Handy–Bessis bounds for a superconducting island with Josephson energy −5 cos φ + 4 cos 2φ − 0.6 cos 3φ

A superconducting island has H = 4n² + V in units of its charging energy e²/2C, with V = −5 cos φ + 4 cos 2φ − 0.6 cos 3φ. The phase φ has period 2π, and n = −i d/dφ counts Cooper pairs, with no cut-off. V has local minima of −4.34 at φ ≈ ±1.35; a local maximum of −1.60 at φ = 0; a local maximum of 9.60 at φ = π. Bound the lowest level, E₀.

Bounds, including derived ones, are rounded outwards (lower ones down, upper ones up). Widths come from the printed numbers.

The lowest state has no node, so cₜ = ∫ψ cos tφ dφ are the moments of a positive measure. For a test function h, (H − E)h = R with
  R = −4h″ + (−5 cos φ + 4 cos 2φ − 0.6 cos 3φ − E)h.
At E = E₀, ∫Rψ dφ = 0. Taking h = cos tφ gives
  −0.3cₜ₊₃ + 2cₜ₊₂ − 2.5cₜ₊₁ + [4t² − E]cₜ − 2.5cₜ₋₁ + 2cₜ₋₂ − 0.3cₜ₋₃ = 0
With c₀ = 1, in terms of E, c₁ and c₂,
  c₃ = (−5E − 25c₁ + 20c₂)/3
  c₄ = (−75 − 100E − 320c₁ − 30Ec₁ + 316c₂)/9
  c₅ = (−1320 − 1625E − 4777c₁ − 600Ec₁ + 6260c₂ − 90Ec₂)/27
  c₆ = (−20856 − 41200E + 450E² − 152000c₁ − 7500Ec₁ + 165625c₂ − 3600Ec₂)/81
  c₇ = (−750120 − 1268000E + 18000E² − 4508293c₁ − 249000Ec₁ + 2700E²c₁ + 4651280c₂ − 93690Ec₂)/243

Their Toeplitz matrix must be positive. Where that fails, some h has R > 0, which the integral above forbids at E₀. At E = −2.2,
  h = 138 + 70 cos φ − 20 cos 2φ − cos 3φ
  h″ = −70 cos φ + 80 cos 2φ + 9 cos 3φ
  R = 88.9 − 62 cos φ − 5.5 cos 2φ + 69 cos 3φ − 58.5 cos 4φ + 4 cos 5φ + 0.3 cos 6φ
R is positive, with minimum 3.4 at φ ≈ ±1.31. As h > 0 too, the local energy E + R/h exceeds E, and E₀ > −2.2 (Barta).
At E = −1.785,
  h = 49700 + 29700 cos φ − 6700 cos 2φ − 1200 cos 3φ + 300 cos 4φ + cos 5φ
  h″ = −29700 cos φ + 26800 cos 2φ + 10800 cos 3φ − 4800 cos 4φ − 25 cos 5φ
  R = 1424.5 − 1015.5 cos φ + 80.2 cos 2φ + 240 cos 3φ + 423 cos 4φ − 1038.215 cos 5φ + 957.5 cos 6φ − 88 cos 7φ − 0.3 cos 8φ
R is positive, with minimum 94 at φ ≈ ±2.56. Also h > 0, so E₀ > −1.785.
At E = −1.3,
  h = −60 − 50 cos φ + 10 cos 2φ + cos 3φ
  h″ = 50 cos φ − 40 cos 2φ − 9 cos 3φ
  R = 66.7 − 91 cos φ + 70.5 cos 2φ − 51.7 cos 3φ + 32.5 cos 4φ − cos 5φ − 0.3 cos 6φ
R is positive, with minimum 4.6 at φ ≈ ±1.98. Here h < 0, so the local energy E + R/h is below E, and E₀ < −1.3.
At E = −1.75,
  h = −49140 − 29840 cos φ + 6600 cos 2φ + 1220 cos 3φ − 300 cos 4φ − cos 5φ
  h″ = 29840 cos φ − 26400 cos 2φ − 10980 cos 3φ + 4800 cos 4φ + 25 cos 5φ
  R = 1439 − 1510 cos φ + 492.3 cos 2φ + 107 cos 3φ − 620.5 cos 4φ + 1108.25 cos 5φ − 963.5 cos 6φ + 88 cos 7φ + 0.3 cos 8φ
R is positive, with minimum 46 at φ ≈ ±1.92. Here h < 0, so the local energy E + R/h is below E, and E₀ < −1.75.
The table has the best bounds found as more moments are used, each with an exactly checked h. Diagonalization guides the search for E. The interval's width is relative to the first excitation energy, E₁ − E₀ ≈ 3.35.

moments up to | largest parity block | E₀ | width | seconds
harmonic 4 | 3 | [−4.1, 0.1] | 1.3 | 0.02
harmonic 6 | 4 | [−2.08, −1.46] | 0.19 | 0.02
harmonic 8 | 5 | [−1.780, −1.752] | 0.0084 | 0.02
harmonic 10 | 6 | [−1.76642, −1.76596] | 1.4×10⁻⁴ | 0.03
harmonic 12 | 7 | [−1.7661928, −1.7661913] | 4.5×10⁻⁷ | 0.04
harmonic 14 | 8 | [−1.76619208, −1.76619202] | 1.8×10⁻⁸ | 0.04

Perturbation theory about the free island multiplies its lowest state by 1 + h₁ + h₂ + …, with
  h₁ = (75 cos φ − 15 cos 2φ + cos 3φ)/60
  h₂ = (−232800 cos φ + 63750 cos 2φ − 25000 cos 3φ + 4125 cos 4φ − 312 cos 5φ + 10 cos 6φ)/288000
Its partial sums, of the terms as rounded, compare with the best bounds on E₀ as follows.

order | energy term | sum | (sum − nearer bound)/(E₁ − E₀)
0 and 1 | 0 | 0 | 0.53
2 | −3.63 | −3.630 | −0.56
3 | 239/96 ≈ 2.490 | −1.140 | 0.19
4 | ≈ 1.109 | −0.031 | 0.52
5 | ≈ −4.541 | −4.572 | −0.84
6 | ≈ 2.330 | −2.242 | −0.14

Let E* be the lowest level for V = −5 cos φ + 2 cos 2φ − 0.6 cos 3φ. With test functions h,
  R = −4h″ + (−5 cos φ + 2 cos 2φ − 0.6 cos 3φ − E)h
  −0.3cₜ₊₃ + cₜ₊₂ − 2.5cₜ₊₁ + [4t² − E]cₜ − 2.5cₜ₋₁ + cₜ₋₂ − 0.3cₜ₋₃ = 0
  c₃ = (−5E − 25c₁ + 10c₂)/3
  c₄ = (−75 − 50E − 100c₁ − 30Ec₁ + 16c₂)/9
  c₅ = (−660 − 125E + 623c₁ − 300Ec₁ + 850c₂ − 90Ec₂)/27
At E = −2.1,
  h = 1.5 + cos φ
  h″ = −cos φ
  R = 0.65 − 0.4 cos φ + 0.2 cos 2φ + 0.1 cos 3φ − 0.3 cos 4φ
R is positive, with minimum 0.11 at φ ≈ ±1.45. Also h > 0, so E* > −2.1.
At E = −1.6,
  h = −1.2 − cos φ
  h″ = cos φ
  R = 0.58 − 0.6 cos φ + 0.4 cos 2φ − 0.28 cos 3φ + 0.3 cos 4φ
R is positive, with minimum 0.047 at φ ≈ ±0.723. Here h < 0, so the local energy E + R/h is below E, and E* < −1.6.
Moments up to harmonic 14 put E* in [−1.83061524, −1.83061521], and E* − E₀ in [−0.06442322, −0.06442313].